A band-filling lower bound for the Hubbard model on the square lattice with diagonal bonds at n = 1

Spin-½ electrons move on an infinite two-dimensional lattice. The bond vectors, in the lattice basis, are of two types:
  α (sides): (1,0), (0,1), with t = 1
  β (diagonals): (1,1), (1,−1), with t = −0.3
Each site has eight bonds.

  H = −Σ_bonds t T_ij + Σ_sites U d_i,

with T_ij = Σ_σ (c†_iσ c_jσ + h.c.), n_i = n_i↑ + n_i↓ and d_i = n_i↑ n_i↓. Here U = 5. There is n = 1 electron per site, and e is the ground-state energy per site. How well does Pauli's principle for the Hubbard operators bound e?

Bounds are rounded outwards (lower ones down, upper ones up). Gaps and percentages come from the printed numbers.

All sites are equivalent, so a ground state averaged over lattice symmetries and spin rotations has ⟨n_iσ⟩ = 1/2. Split c_σ into ξ_σ = c_σ(1 − n_−σ) and η_σ = c_σ n_−σ. Their mean anticommutators are 1/2 and 1/2, with no cross term. On a site Σ_σ η†η = 2d and ξ†η = 0, so for any μ and λ, H − μN is a quadratic form in (ξ, η). Each level ε of the hopping matrix gives it the block [[ε − μ, ε − λ], [ε − λ, ε − μ + 2.5]]. Since 0 ≤ A†A ≤ {A, A†} for any sum A of these operators, the matching block of occupations lies between 0 and diag(1/2, 1/2). Its least energy f is the sum of the negative eigenvalues of that diagonal matrix times the form's block. They solve E² − τE + D = 0, with τ the product's trace and D its determinant. With both spins,
  e ≥ μ + 2 avg f(ε),
where avg is the mean over the levels.

The band is ε = −2 cos k₁ − 2 cos k₂ + 0.6 cos(k₁ + k₂) + 0.6 cos(k₁ − k₂). Let w sum the products of t over the walks of j steps from the origin to each site. By j:
    1: 1 on (−1,0), (0,−1), (0,1), (1,0); −0.3 on (−1,−1), (−1,1), (1,−1), (1,1). Σw² = 4.36.
    2: 4.36 on (0,0); 2 on 4 sites; −1.2 on 4 sites; 1.18 on 4 sites; −0.6 on 8 sites; 0.09 on 4 sites. Σw² = 49.2516.
    3: 10.62 on 4 sites; −7.2 on (0,0); −5.643 on 4 sites; 3.81 on 8 sites; −3.6 on 4 sites; −1.8 on 4 sites; 1.54 on 4 sites; −0.981 on 8 sites; 0.27 on 8 sites; −0.027 on 4 sites. Σw² = 829.0516.
    4: 49.2516 on (0,0); 33.72 on 4 sites; −30.744 on 4 sites; 23.7544 on 4 sites; −16.896 on 8 sites; 10.4496 on 4 sites; −7.848 on 4 sites; 7.24 on 8 sites; −4.032 on 8 sites; 2.1286 on 4 sites; −1.524 on 8 sites; 1.08 on 4 sites; 0.5724 on 8 sites; −0.108 on 8 sites; 0.0081 on 4 sites. Σw² ≈ 16572.
The moment M_j = avg ε^j is (−1)^j w at the start, and M_2j = Σw². These and longer walks give M_1 = 0, M_2 = 4.36, M_3 = 7.2, M_4 = 49.2516, M_5 = 163.44, M_6 = 829.0516, M_7 = 3468.024 and M_8 ≈ 16572. Numbers marked ≈ are rounded from exact fractions, which the later steps use.

A site's |t| add up to 5.2, so x = ε/5.2 lies in [−1, 1], and any polynomial p(x) ≤ f there gives a bound. It suffices that p ≤ 0, p ≤ τ and p² − τp + D ≥ 0, which exact root isolation confirms. The mean of x^j is M_j/5.2^j, shown rounded where it is long.
  μ = 1.2, λ = 0: τ = ε + 0.05, D = 0.025ε − 0.39, p = −2.779x² + 2.6x − 0.744, and 1.2 + 2(−0.744 − 2.779 × 109/676) gives e ≥ −1.1842.
  μ = 0.8, λ = −0.5: τ = ε + 0.45, D = −0.025ε − 0.4025, p = −0.164x⁴ + 1.843x³ − 3.052x² + 1.793x − 0.513, and 0.8 + 2(−0.513 − 3.052 × 109/676 + 1.843 × 0.051206 − 0.164 × 0.067361) gives e ≥ −1.0436.
  μ = 0.9, λ = −0.4: τ = ε + 0.35, D = −0.025ε − 0.4, p = −1.627x⁶ − 0.902x⁵ + 3.508x⁴ + 1.256x³ − 3.957x² + 1.966x − 0.51, and 0.9 + 2(−0.51 − 3.957 × 109/676 + 1.256 × 0.051206 + 3.508 × 0.067361 − 0.902 × 0.042987 − 1.627 × 0.041934) gives e ≥ −1.0089.
For the last, with each entry rounded from its exact value:
ε | τ | D | roots | f | p
−5.2 | −4.850 | −0.270 | −4.905, 0.055 | −4.905 | −4.906
−3.9 | −3.550 | −0.303 | −3.633, 0.083 | −3.633 | −3.706
−2.6 | −2.250 | −0.335 | −2.390, 0.140 | −2.390 | −2.417
−1.3 | −0.950 | −0.368 | −1.245, 0.295 | −1.245 | −1.254
0 | 0.350 | −0.400 | −0.481, 0.831 | −0.481 | −0.510
1.3 | 1.650 | −0.433 | −0.230, 1.880 | −0.230 | −0.234
2.6 | 2.950 | −0.465 | −0.150, 3.100 | −0.150 | −0.194
3.9 | 4.250 | −0.498 | −0.114, 4.364 | −0.114 | −0.125
5.2 | 5.550 | −0.530 | −0.094, 5.644 | −0.094 | −0.266

Upper bounds come from trial states. Uncorrelated sites, filled at random so as to minimize just the on-site terms, have energy 0. A Hartree–Fock state in a doubled cell (local spins up to 0.39, hardly any net spin) gives e ≤ −0.6818. Separate strips holding 3/4 of the bonds, in matrix-product states of bond dimension 120, give e ≤ −0.6531. A gap is the distance from a lower bound to −0.6818, relative to the energy 0.6818 gained over the uncorrelated sites.

Higher degrees use longer walks:
highest degree allowed | μ | λ | lower bound | gap | seconds
2 | 1.2 | 0 | −1.1842 | 74% | 0.2
4 | 0.8 | −0.5 | −1.0436 | 53% | 0.2
6 | 0.9 | −0.4 | −1.0089 | 48% | 0.2
8 | 1 | −0.41 | −0.9742 | 43% | 0.2
12 | 0.96 | −0.4 | −0.9710 | 42% | 0.3
16 | 0.9 | −0.41 | −0.9700 | 42% | 0.6
24 | 0.87 | −0.41 | −0.9697 | 42% | 2

Bounding the two parts of H separately gives −1.6763 for the free band (at degree 24) and 0 for the on-site term, a gap of 146%. The table's last row closes 71% of that. With λ = μ, so that no multiple of ξ†η = 0 is added to H − μ Σ c†c, degree 24 gives −1.3101 in place of −0.9697.

Anderson's bound instead spreads one cell of H − μN over equivalent terms of an operator h on the sites 00 01 02 10 11 12, numbered from 1, and takes its lowest level over all particle numbers. Sites are named by position, so 10 is the site at (1,0). The best weights, at μ = 1.67, round to
  h = −1.09(T_12 + T_23 + T_45 + T_56)/4 − 0.35(T_14 + T_36)/2 − 0.56 T_25 + 0.6(T_15 + T_24 + T_26 + T_35)/4 + 1.49(d_1 + d_3 + d_4 + d_6)/4 + 3.51(d_2 + d_5)/2 − 0.36(n_1 + n_3 + n_4 + n_6)/4 − 1.31(n_2 + n_5)/2.
With 0, 1, 2, … electrons the lowest levels are about 0.00, −1.25, −2.01, −2.27, −2.51, −2.71, −2.821, −2.70, −2.55, −2.18, −1.74, −0.25, 1.66. The proved minimum gives e ≥ −2.8206 + 1.67 = −1.1506.
Below, U varies, and new upper bounds are from mean-field states.
U | separate parts | degree 24 | cluster | upper bound
1.25 | −1.6763 | −1.4149 | −1.7375 | −1.3496
2.5 | −1.6763 | −1.2286 | −1.5112 | −1.0371
5 | −1.6763 | −0.9697 | −1.1506 | −0.6818
10 | −1.6763 | −0.6684 | −0.7106 | −0.3816
20 | −1.6763 | −0.3972 | −0.3706 | −0.1975
The cluster beats the degree-24 bound at U = 20.

Result: −0.9697 ≤ e ≤ −0.6818, a gap of 42%. The lower bound comes from band filling at degree 24, by a separate certificate that is not shown.